Completing the square for a Hulthén potential with exponential terms

(a) A particle in three dimensions has H = −∇² + V with V = −6/(e^r − 1) + 4e^(−r) (ħ²/2m = 1). E₀ is its lowest energy. Bound E₀ from below by factorizing H, and from above by a trial state.
(b) As in (a), with V = −10/(e^r − 1) + 4e^(−r).

Bounds are rounded outwards (lower ones down, upper ones up). Gaps, and the percentages by which bounds miss, come from the rounded numbers as printed.

(a) The ground state has no node, so work among s states. On u = rψ, with u(0) = 0, H acts as −u″ + Vu. Put z = 1 − e^(−r) ∈ (0, 1), so that z′ = 1 − z and V = −6/z + 10 − 4z.

For real W(r), integrating ‖u′ + Wu‖² by parts gives H = A†A + U, with A = d/dr + W and U = V + W′ − W² (it is enough to treat u that vanish near r = 0). As A†A ≥ 0, E₀ ≥ inf U, and a number lies under U if the difference can be written with no negative term.

With W = a/z + b, U = −(a² + a)/z² + (−2ab + a − 6)/z + 10 − b² − 4z, and inf U is largest near a = −0.921 and b = 3.13. For W = 19/6 − 14/(15z),
  W′ = 14/(15z²) − 14/(15z) and W² = 196/(225z²) − 266/(45z) + 361/36
  U = 14/(225z²) − 46/(45z) − 1/36 − 4z
  z²(U + 4489/900) = 14/225 − 46z/45 + 124z²/25 − 4z³ = (1 − z)[4(z − 3/25)² + 26/5625] ≥ 0
so E₀ ≥ −4489/900 > −4.988.

Upper bound. The mean energy of any trial state is at least E₀. The state u = z e^(−ar) has ⟨zⁿ⁺¹⟩/⟨zⁿ⟩ = (n + 3)/(2a + n + 3), and kinetic energy a(a + 1). So ⟨H⟩ = a(a + 1) − 6(a + 1) + 10 − 12/(2a + 3), which has a minimum near a = 2.29, and a = 7/3 gives E₀ ≤ 70/9 − 20 + 10 − 36/23 = −784/207 < −3.787.

So −4.988 ≤ E₀ ≤ −3.787, a gap of 32% of the binding energy. Numerically (uncertified) E₀ ≈ −3.7973. On the same scale the lower bound misses it by 31%, and the upper by 0.27%. In the numerical state, ⟨A†A⟩ makes up 3% of E₀ + 4489/900 and ⟨U + 4489/900⟩ the other 97%.

(b) Put z = 1 − e^(−r) ∈ (0, 1), so that z′ = 1 − z and V = −10/z + 14 − 4z.

With W = a/z + b, U = −(a² + a)/z² + (−2ab + a − 10)/z + 14 − b² − 4z, and inf U is largest near a = −0.968 and b = 5.29. For W = 79/15 − 29/(30z),
  W′ = 29/(30z²) − 29/(30z) and W² = 841/(900z²) − 2291/(225z) + 6241/225
  U = 29/(900z²) − 353/(450z) − 3091/225 − 4z
  z²(U + 151/8) = 29/900 − 353z/450 + 9247z²/1800 − 4z³ = (z − 1/12)²(1186/275 − 4z) + (125/792)(z − 3/25)² ≥ 0
so E₀ ≥ −151/8 > −18.88.

Upper bound. The state u = z e^(−ar) has ⟨zⁿ⁺¹⟩/⟨zⁿ⟩ = (n + 3)/(2a + n + 3), and kinetic energy a(a + 1). So ⟨H⟩ = a(a + 1) − 10(a + 1) + 14 − 12/(2a + 3), which has a minimum near a = 4.41, and a = 9/2 gives E₀ ≤ 99/4 − 55 + 14 − 1 = −69/4 = −17.25.

So −18.88 ≤ E₀ ≤ −17.25, a gap of 9.4% of the binding energy. Numerically (uncertified) E₀ ≈ −17.259. On the same scale the lower bound misses it by 9.4%, and the upper by 0.052%. In the numerical state, ⟨A†A⟩ makes up 1% of E₀ + 151/8 and ⟨U + 151/8⟩ the other 99%.